CO₃²⁹⁺ as a T: a lower bound from the local energy, built term by term

An electron moves around these fixed nuclei, with positions (x, y, z) in bohr:
  1: charge 6 at (−0.094, 0, 0)
  2: charge 8 at (0.226, 0, 0)
  3: charge 8 at (−0.094, 0.32, 0)
  4: charge 8 at (−0.094, −0.32, 0)
E is the ground-state energy. In atomic units, without the constant repulsion between the nuclei, H = −∇²/2 + V, where V is the sum over the nuclei of −(charge)/(distance from the nucleus). Write Δ for ∇².
A variational calculation with many Gaussians gives E ≈ −97.33 (computed). The task is to prove a lower bound without a basis set.

Terms that are alike share a coefficient, and are written as sums:
  Σ is over all the nuclei
  Σ_A is over nucleus 1
  Σ_B is over nucleus 2
  Σ_C is over nuclei 3 and 4
  Σ_K is over the pair (1, 2), 0.32 apart
  Σ_L is over the pairs (1, 3) and (1, 4), 0.32 apart
  Σ_M is over the pairs (2, 3) and (2, 4), 0.45 apart
  Σ_T is over the triples (1, 2, 3) and (1, 2, 4)
Inside a sum, a, b and d are the electron's distances from the first, second and third nucleus. So |∇a| = 1 and Δa = 2/a, and c = ∇a·∇b is the cosine of the angle between the directions to the two nuclei. Also r² = x² + y² + z².

The local energy of φ = exp(−S) is
  W = Hφ/φ = V + ΔS/2 − |∇S|²/2.
For any state ψ, integration by parts gives ⟨ψ|H − W|ψ⟩ = ∫|∇ψ − ψ∇φ/φ|²/2 ≥ 0, so E ≥ inf W (Barta's inequality). Here S must be finite inside the region. It may have cusps, but no kink across a surface, which would add a delta function to W. W is concave in the coefficients of S, so optimizing them is a convex problem with one constraint for each configuration, and only a few constraints are active. Adding a multiple of f to S changes W at the rate Δf/2 − ∇S·∇f. It can raise the best bound by at most its coefficient times the sum of these rates, weighted by the active constraints' Lagrange multipliers. Limits are for ε → 0⁺. Where W diverges, the constraint is that its leading coefficient is not negative, and the rates are those of that coefficient. The rates use the printed coefficients. Multipliers and optimized values are only computed. The multipliers add up to 1, apart from those where W diverges, and negligible ones are left out. “Proved” means that W ≥ the bound was verified for all configurations by interval arithmetic on boxes, with 1/r as a coordinate far away, and with each pole bounded through its coefficient. Proved bounds are rounded down, and the gaps and their percentages come from the bounds and E as printed.

Start with S = α Σ_A(a) + β Σ_B(a) + γ Σ_C(a), a product of orbitals on all the nuclei. W's poles at the nuclei must not be negative, so α ≥ 6, β ≥ 8 and γ ≥ 8. But far away all the ∇a are parallel, so |∇S|² tends to at least 900, and the best bound is only −450. S needs each cusp only near its own nucleus.

Each new term comes from a scan of simple ones, with additive constants sized from the variational calculation. Every candidate in turn is added, with all the coefficients roughly optimized, and one is picked by how close its bound comes to the computed E, with a penalty for a long formula. The other candidates shown are sampled afterwards, favouring those that gain, but leaving out any that beat it or nearly tie. Pairs of the candidates shown are tried too, though some may be skipped. A pair is kept only if it looks clearly better than those tried that include the term picked and have no tiny coefficient. The search also tries dropping a term that it added earlier, or changing any additive constant in it. These tries are reported only when they are adopted.

Round 1. About 310 candidates are tried for a term δf, including these:
  f = ln(Σ(1/(1 + a)⁴)), for which, with m for the sum, ∇m = Σ((−4/(1 + a)⁵)∇a), Δm = Σ(20/(1 + a)⁶ − 8/(a(1 + a)⁵)) and Δf = Δm/m − |∇m|²/m².
  f = Σ_T(ln(a + b + d)).
  f = Σ_C(1/(0.01 + a²)), Δf = Σ_C(8a²/(0.01 + a²)³ − 6/(0.01 + a²)²).
  f = ln(Σ(exp(−6a))), for which, with m for the sum, ∇m = Σ((−6 exp(−6a))∇a), Δm = Σ((36 − 12/a) exp(−6a)) and Δf = Δm/m − |∇m|²/m².
  f = Σ_L(a/(0.2 + b)), Δf = Σ_L(2/(a(0.2 + b)) − 2a/(b(0.2 + b)²) − 2c/(0.2 + b)² + 2a/(0.2 + b)³).
  f = Σ_L(ln(a² + b²)), Δf = Σ_L(12/(a² + b²) − 4a²/(a² + b²)² − 4b²/(a² + b²)² − 8abc/(a² + b²)²).
With all the coefficients optimized again:
  f | best δ | bound
  ln(Σ(1/(1 + a)⁴)) | −4.1 | −105
  Σ_T(ln(a + b + d)) | 5.6 | −271
  Σ_C(1/(0.01 + a²)) | no gain (meaning under about 1% of what is left to gain)
  ln(Σ(exp(−6a))) | −1.5 | −101
  Σ_L(a/(0.2 + b)) | −2.6 | −180
  Σ_L(ln(a² + b²)) | no gain
Keep ln(Σ(exp(−6a))), so that S = α Σ_A(a) + β Σ_B(a) + γ Σ_C(a) + δ ln(Σ(exp(−6a))).
With δ = −1.54, γ = 0.6, β = 0.9 and α = 0.1, E ≥ −101.4 is proved, which leaves a gap of 4.1 to the computed E.

Round 2. About 280 candidates are tried for a term ηf, including these:
  f = Σ_B(1/(0.1 + a²)), Δf = Σ_B(8a²/(0.1 + a²)³ − 6/(0.1 + a²)²).
  f = Σ_L((a − b)³), Δf = Σ_L(−6a²/b + 30a + 6b²/a − 30b − 12ac + 12bc).
  f = Σ_K(ln(0.01 + (a − b)²)), Δf = Σ_K(4(a − b)/(a(0.01 + (a − b)²)) − 4(a − b)/(b(0.01 + (a − b)²)) + 4(1 − c)/(0.01 + (a − b)²) + 8(a − b)²(c − 1)/(0.01 + (a − b)²)²).
  f = Σ_L(a/(a + b)), Δf = Σ_L(2/(a(a + b)) − 2(2 + c)/(a + b)² − 2a/(b(a + b)²) + 4a(1 + c)/(a + b)³).
  f = y²/(0.1 + r²)², Δf = 2/(0.1 + r²)² − 28y²/(0.1 + r²)³ + 24r²y²/(0.1 + r²)⁴.
  f = ln(Σ_A(exp(−6a)) + Σ_B(exp(−6a)) + 5 Σ_C(exp(−6a))).
With all the coefficients optimized again:
  f | best η | bound
  Σ_B(1/(0.1 + a²)) | 0.0097 | −101.2
  Σ_L((a − b)³) | −1.5 | −99.7
  Σ_K(ln(0.01 + (a − b)²)) | −0.0017 | −101.2
  Σ_L(a/(a + b)) | −0.17 | −100.7
  y²/(0.1 + r²)² | 0.019 | −100.5
  ln(Σ_A(exp(−6a)) + Σ_B(exp(−6a)) + 5 Σ_C(exp(−6a))) | 0.35 | −100.1
Keep Σ_L((a − b)³), so that S = α Σ_A(a) + β Σ_B(a) + γ Σ_C(a) + δ ln(Σ(exp(−6a))) + η Σ_L((a − b)³).
With η = −1.5, δ = −1.54, γ = 0.38, β = 1.05 and α = 0.51, E ≥ −99.7 is proved, which leaves a gap of 2.4.
At the optimum, the active constraints are:
  (1) (−0.043, 0.105, 0.107), 0.16 from nucleus 1: multiplier 0.74
  (2) (0.297, 0, 0), 0.071 from nucleus 2: multiplier 0.15
  (3) (−0.168, 0.095, 0), 0.12 from nucleus 1: multiplier 0.09
  (4) (−0.17, 0.33, 0), 0.077 from nucleus 3: multiplier 0.02
  (5) (ε − 0.094, 0, 0), on nucleus 1: εW → α − 4.17δ + 0.614η − 6 (to three digits), multiplier 0.64

Round 3. About 280 candidates are tried for a term ζf, including these:
  f = ln(0.2 Σ_A(exp(−4a)) + Σ_B(exp(−4a)) + Σ_C(exp(−4a))).
  f = ln(0.1 Σ_A(exp(−4a)) + Σ_B(exp(−4a)) + Σ_C(exp(−4a))).
  f = √(0.1 + r²), Δf = 3/√(0.1 + r²) − r²/((0.1 + r²)√(0.1 + r²)).
  f = z²/(0.03 + r²)², Δf = 2/(0.03 + r²)² − 28z²/(0.03 + r²)³ + 24r²z²/(0.03 + r²)⁴.
  f = Σ_M(ln(a + b)), Δf = Σ_M(2/(a(a + b)) + 2/(b(a + b)) − 2(1 + c)/(a + b)²).
With all the coefficients optimized again:
  f | rates at (1), (2), (3), (4), (5) | weighted sum | best ζ | bound
  ln(0.2 Σ_A(exp(−4a)) + Σ_B(exp(−4a)) + Σ_C(exp(−4a))) | 0.69, 0.45, 1.2, −2.6, −0.77 | 0.14 | no gain
  ln(0.1 Σ_A(exp(−4a)) + Σ_B(exp(−4a)) + Σ_C(exp(−4a))) | 0.58, −0.23, 1.5, −3.2, −0.43 | 0.19 | no gain
  √(0.1 + r²) | 1.45, −4.70, 0.0341, −3.61, 0 | 0.30 | 3.5 | −99.21
  z²/(0.03 + r²)² | −420, 72, 220, 36, 0 | −280 | −0.00043 | −99.57
  Σ_M(ln(a + b)) | 1.2, −23, −11, −24, 0 | −4.0 | −0.11 | −99.33
Keep √(0.1 + r²), so that S = α Σ_A(a) + β Σ_B(a) + γ Σ_C(a) + δ ln(Σ(exp(−6a))) + η Σ_L((a − b)³) + ζ√(0.1 + r²).
With ζ = 3, η = −1, δ = −1.74, γ = −0.2, β = −0.04 and α = −0.63, E ≥ −99.28 is proved, which leaves a gap of 2.0.
At the optimum, the active constraints are:
  (1) (0.016, 0.116, 0), 0.16 from nucleus 1: multiplier 0.46
  (2) (−0.27, 0, 0), 0.18 from nucleus 1: multiplier 0.26
  (3) (0.296, 0, 0), 0.070 from nucleus 2: multiplier 0.15
  (4) (−0.14, 0.11, 0), 0.12 from nucleus 1: multiplier 0.13
  (5) (ε − 0.094, 0, 0), on nucleus 1: εW → α − 4.17δ + 0.614η − 6 (to three digits), multiplier 0.62

Round 4. About 280 candidates are tried for a term κf, including these:
  f = Σ_T(1/(a + b + d)).
  f = Σ_L(ln(0.1 + ab)), Δf = Σ_L(2a/(b(0.1 + ab)) + 2b/(a(0.1 + ab)) + 2c/(0.1 + ab) − a²/(0.1 + ab)² − b²/(0.1 + ab)² − 2abc/(0.1 + ab)²).
  f = Σ_L((a − b)²/(a + b)²), Δf = Σ_L(4(a − b)/(a(a + b)²) − 4(a − b)/(b(a + b)²) + 4(1 − c)/(a + b)² − 4(a − b)²/(a(a + b)³) − 4(a − b)²/(b(a + b)³) + 12(1 + c)(a − b)²/(a + b)⁴).
  f = ln(Σ_A(exp(−10a)) + Σ_B(exp(−10a)) + 2 Σ_C(exp(−10a))).
  f = ln(Σ_A(exp(−4a)) + Σ_B(exp(−4a)) + 0.5 Σ_C(exp(−4a))).
With all the coefficients optimized again:
  f | rates at (1), (2), (3), (4), (5) | weighted sum | best κ | bound
  Σ_T(1/(a + b + d)) | −32, 37, 44, 1.6, −4.9 | −1.3 | no gain
  Σ_L(ln(0.1 + ab)) | 13.6, −23.3, −49.9, 13.7, 6.40 | −1.5 | −0.11 | −99.11
  Σ_L((a − b)²/(a + b)²) | 20, 25, 3.8, 35, −25 | 5.3 | no gain
  ln(Σ_A(exp(−10a)) + Σ_B(exp(−10a)) + 2 Σ_C(exp(−10a))) | 2.7, 49, −21, −0.31, −8.3 | 5.6 | 0.18 | −98.51
  ln(Σ_A(exp(−4a)) + Σ_B(exp(−4a)) + 0.5 Σ_C(exp(−4a))) | −7.39, 17.5, 1.87, −5.23, −2.57 | −0.84 | −0.69 | −98.76
Keep ln(Σ_A(exp(−10a)) + Σ_B(exp(−10a)) + 2 Σ_C(exp(−10a))), so that S = α Σ_A(a) + β Σ_B(a) + γ Σ_C(a) + δ ln(Σ(exp(−6a))) + η Σ_L((a − b)³) + ζ√(0.1 + r²) + κ ln(Σ_A(exp(−10a)) + Σ_B(exp(−10a)) + 2 Σ_C(exp(−10a))).
With κ = 0.18, ζ = 4.4, η = −0.56, δ = −2.24, γ = −0.6, β = −0.76 and α = −1.49, E ≥ −98.55 is proved, which leaves a gap of 1.2.
At the optimum, the active constraints are:
  (1) (−0.24, 0, 0), 0.15 from nucleus 1: multiplier 0.3
  (2) (−0.01, 0.15, 0), 0.17 from nucleus 1: multiplier 0.28
  (3) (0.23, 0, 0.115), 0.12 from nucleus 2: multiplier 0.22
  (4) (0.224, 0.066, 0.058), 0.088 from nucleus 2: multiplier 0.14
  (5) (0.17, 0.02, 0), 0.059 from nucleus 2: multiplier 0.06
  (6) (ε − 0.094, 0, 0), on nucleus 1: εW → α − 4.17δ + 0.614η − 8.31κ − 6 (to three digits), multiplier 0.81

Round 5. About 270 candidates are tried for a term νf, including these:
  f = Σ_K(1/(a² + b²)), Δf = Σ_K(−12/(a² + b²)² + 8a²/(a² + b²)³ + 8b²/(a² + b²)³ + 16abc/(a² + b²)³).
  f = Σ_M(b/(0.5 + a)), Δf = Σ_M(2/(b(0.5 + a)) − 2b/(a(0.5 + a)²) − 2c/(0.5 + a)² + 2b/(0.5 + a)³).
  f = ln(Σ(1/(0.2 + a²))), for which, with m for the sum, ∇m = Σ((−2a/(0.2 + a²)²)∇a), Δm = Σ(8a²/(0.2 + a²)³ − 6/(0.2 + a²)²) and Δf = Δm/m − |∇m|²/m².
  f = ln(Σ_A(exp(−10a)) + 0.03 Σ_B(exp(−10a)) + Σ_C(exp(−10a))).
  f = ln(Σ_A(exp(−4a)) + 0.2 Σ_B(exp(−4a)) + Σ_C(exp(−4a))).
One more from the sample is left out, because its weighted sum of rates is unreliable.
With all the coefficients optimized again:
  f | rates at (1), (2), (3), (4), (5), (6) | weighted sum | best ν | bound
  Σ_K(1/(a² + b²)) | 200, −35, 310, 250, −840, 0 | 100 | 0.00063 | −98.46
  Σ_M(b/(0.5 + a)) | 3.2, 6.9, −6.2, −9.9, −12, 0 | −0.58 | −0.095 | −98.48
  ln(Σ(1/(0.2 + a²))) | 4.4, −6.5, 3.2, −0.16, −11, 0 | −0.48 | −0.20 | −98.47
  ln(Σ_A(exp(−10a)) + 0.03 Σ_B(exp(−10a)) + Σ_C(exp(−10a))) | 32, −6.9, 42, 24, −39, −9.2 | 10 | 0.066 | −98.13
  ln(Σ_A(exp(−4a)) + 0.2 Σ_B(exp(−4a)) + Σ_C(exp(−4a))) | 11, −9.5, 13, 5.3, −21, −2.5 | 0.96 | 0.37 | −98.18
Keep ln(Σ_A(exp(−10a)) + 0.03 Σ_B(exp(−10a)) + Σ_C(exp(−10a))), so that S = α Σ_A(a) + β Σ_B(a) + γ Σ_C(a) + δ ln(Σ(exp(−6a))) + η Σ_L((a − b)³) + ζ√(0.1 + r²) + κ ln(Σ_A(exp(−10a)) + Σ_B(exp(−10a)) + 2 Σ_C(exp(−10a))) + ν ln(Σ_A(exp(−10a)) + 0.03 Σ_B(exp(−10a)) + Σ_C(exp(−10a))).
With ν = 0.066, κ = 0.14, ζ = 4.2, η = −0.5, δ = −2.18, γ = −0.53, β = −0.7 and α = −0.99, E ≥ −98.17 is proved, which leaves a gap of 0.84.

In all, S = −0.99 Σ_A(a) − 0.7 Σ_B(a) − 0.53 Σ_C(a) − 2.18 ln(Σ(exp(−6a))) − 0.5 Σ_L((a − b)³) + 4.2√(0.1 + r²) + 0.14 ln(Σ_A(exp(−10a)) + Σ_B(exp(−10a)) + 2 Σ_C(exp(−10a))) + 0.066 ln(Σ_A(exp(−10a)) + 0.03 Σ_B(exp(−10a)) + Σ_C(exp(−10a)))
gives E ≥ −98.17. The gap is 0.86% of the binding energy, −E.